Lower bounds from spin-reflection positivity for a C₁₂H₁₂ non-Kekulé diradical with one square in the Pariser–Parr–Pople model

The molecule is C₁₂H₁₂, with the SMILES [CH2]C=CC=CC=CC1=CC([CH2])=C1. Its 12 carbons, numbered in that order, have one π orbital each, and the 12 bonds are 1–2–…–11, 8–12 and 10–12. The Hamiltonian is H = −t Σ hᵢⱼ + U Σ nᵢ↑nᵢ↓ + Σ Vᵢⱼ(nᵢ − 1)(nⱼ − 1), where hᵢⱼ = Σσ (c†ᵢσ cⱼσ + h.c.) hops along a bond. Here t = 2.4 eV and U = 11.26 eV. The geometry is idealized as flat, with bonds of 1.4 Å, regular rings, radial bonds from the rings and 120° angles in the chains; 1–2–3–4, 2–3–4–5, 3–4–5–6, 4–5–6–7, 5–6–7–8 and 6–7–8–12 are trans. The last sum has each pair of atoms once. At r Å apart, Vᵢⱼ is Ohno's form U/√(1 + (Ur/14.4)²) rounded to 0.01 eV, which at the shortest distances gives 7.59 eV at 1.40 Å, 6.11 eV at 1.98 Å and 5.25 eV at 2.425 Å.

E(M) is the lowest energy of this finite lattice model with 12 π electrons and Sᶻ = M, that is, with total spin at least M. We certify these energies and the spin gap.

Bounds are rounded outwards (lower ones down, upper ones up), unless marked ≈. Differences and percentages come from the printed numbers.

Atoms 1, 3, 5, 7, 9, 11 and 12 form one sublattice, against five in the other, and we start from half the difference, M = 1. Exchange particles and holes for the down spins, with a sign on one sublattice. A state becomes a 792×792 matrix W, indexed by the occupations a of seven up electrons and b of seven down holes. H acts as L(W) = TW + WT + D∘W, where T is the spinless hopping, ∘ multiplies entries, and D(a, b) = ½Σᵢⱼ Vᵢⱼ(aᵢ − bᵢ)(aⱼ − bⱼ) with Vᵢᵢ = 11.26 eV. Moving one electron from atom 1 to 2 costs D = 11.26 − 7.59 = 3.67 eV. The matrix V has no eigenvalue below 1.85 eV, so the cross term −a·Vb is minus a Gram matrix.

Replacing a Hermitian W by |W| can't raise that term and changes no other, so some lowest state has W₀ ⪰ 0 (Lieb). If W ≻ 0 and L(W) ⪰ eW, then E(1) tr(W₀W) = tr(W₀L(W)) ≥ e tr(W₀W). This matrix form of Barta's bound needs only 792×792 factorizations for 627,264 amplitudes. The Hückel levels are ±5.464, ±4.419, ±3.505, ±2.400, ±1.300 and 0 (twice) eV. W = 1 has L(W) = 2T, so the lowest seven give e ≈ 2×(−17.088) = −34.176 eV. The best determinant found gives −22.81326 eV and a converged Lanczos vector −24.16995 eV. Errors below are measured from the latter, as shares of the correlation energy between the two, 1.35669 eV.

The matrix exp(−βT) is a projected spin-density-wave state, and multiplying its entries by exp(−gD), a Jastrow factor, keeps it positive (β and g are in 1/eV). With tr W² = 1 and δ = 10⁻⁷ added to the diagonal, the largest e and the Rayleigh quotient bracket E(1) (a dash is below −100):

β | g = 0 | g = 0.02 | g = 0.05 | g = 0.07 | g = 0.1
0.3 | [−33.5, −21.7] | [−26.7, −21.4] | [−26.2, −20.8] | [−26.5, −20.3] | [−27.0, −19.3]
0.5 | [–, −22.7] | [−71, −22.9] | [−28.2, −23.0] | [−25.3, −22.9] | [−25.7, −22.5]
0.7 | [–, −22.5] | [–, −23.0] | [−41, −23.52] | [−27.5, −23.61] | [−25.6, −23.47]
1.5 | [–, −21.9] | [–, −22.6] | [−73, −23.45] | [−55, −23.75] | [−42, −23.92]
3 | [–, −21.6] | [–, −22.4] | [−95, −23.26] | [−71, −23.61] | [−53, −23.83]
10 | [–, −21.6] | [–, −22.3] | [–, −23.23] | [–, −23.57] | [–, −23.80]

The best lower bound here, at β = 0.5 and g = 0.07, errs by 83%, and the best upper bound, at β = 1.5 and g = 0.1, by 18%. The latter state's own lower bound is worse than that of W = 1. Lanczos vectors grown from W = 1 needn't be positive, so δ is tuned for their lower bounds.

steps | least eigenvalue of W | δ | E(1) ≥ | error | E(1) ≤ | error
4 | −0.04 | 0.1 | −29.12 | 365% | −19.371 | 354%
8 | −0.01 | 0.1 | −25.90 | 128% | −23.377 | 58%
12 | −0.01 | 0.1 | −28.65 | 330% | −24.036 | 9.9%
16 | −0.009 | 0.1 | −29.95 | 426% | −24.157 | 0.95%
24 | −10⁻⁴ | 0.001 | −26.35 | 161% | −24.16979 | 0.012%
32 | −2×10⁻⁵ | 10⁻⁴ | −24.45 | 21% | −24.16994 | 0.00074%

After 124 Lanczos steps, W's eigenvalues begin 0.899, 0.226, 0.193, 0.155 and 0.121, and 38 of the 792 are below 10⁻⁷. With δ = 10⁻⁹ it proves −24.16996 ≤ E(1) ≤ −24.16995 eV, in 10 s. Other sectors go the same way.

M | size of W | free electrons | E(M) ≥ | E(M) ≤ | E(M) − E(M − 1)
0 | 924 | −34.176 | −24.1700 | −24.1699 | –
1 | 792 | −34.176 | −24.1700 | −24.1699 | [−0.0001, 0.0001]
2 | 495 | −31.576 | −22.1728 | −22.1727 | [1.9971, 1.9973]
3 | 220 | −26.776 | −18.6268 | −18.6267 | [3.5459, 3.5461]
4 | 66 | −19.766 | −13.6270 | −13.6269 | [4.9997, 4.9999]
5 | 12 | −10.928 | −7.7368 | −7.7367 | [5.8901, 5.8903]
6 | 1 | 0.000 | 0.0000 | 0.0000 | [7.7367, 7.7368]

So E(1) belongs to a triplet, no state lies more than 0.0001 eV below it, and the lowest state of higher spin is 1.9971 to 1.9973 eV above it, against 2.600 eV for free electrons.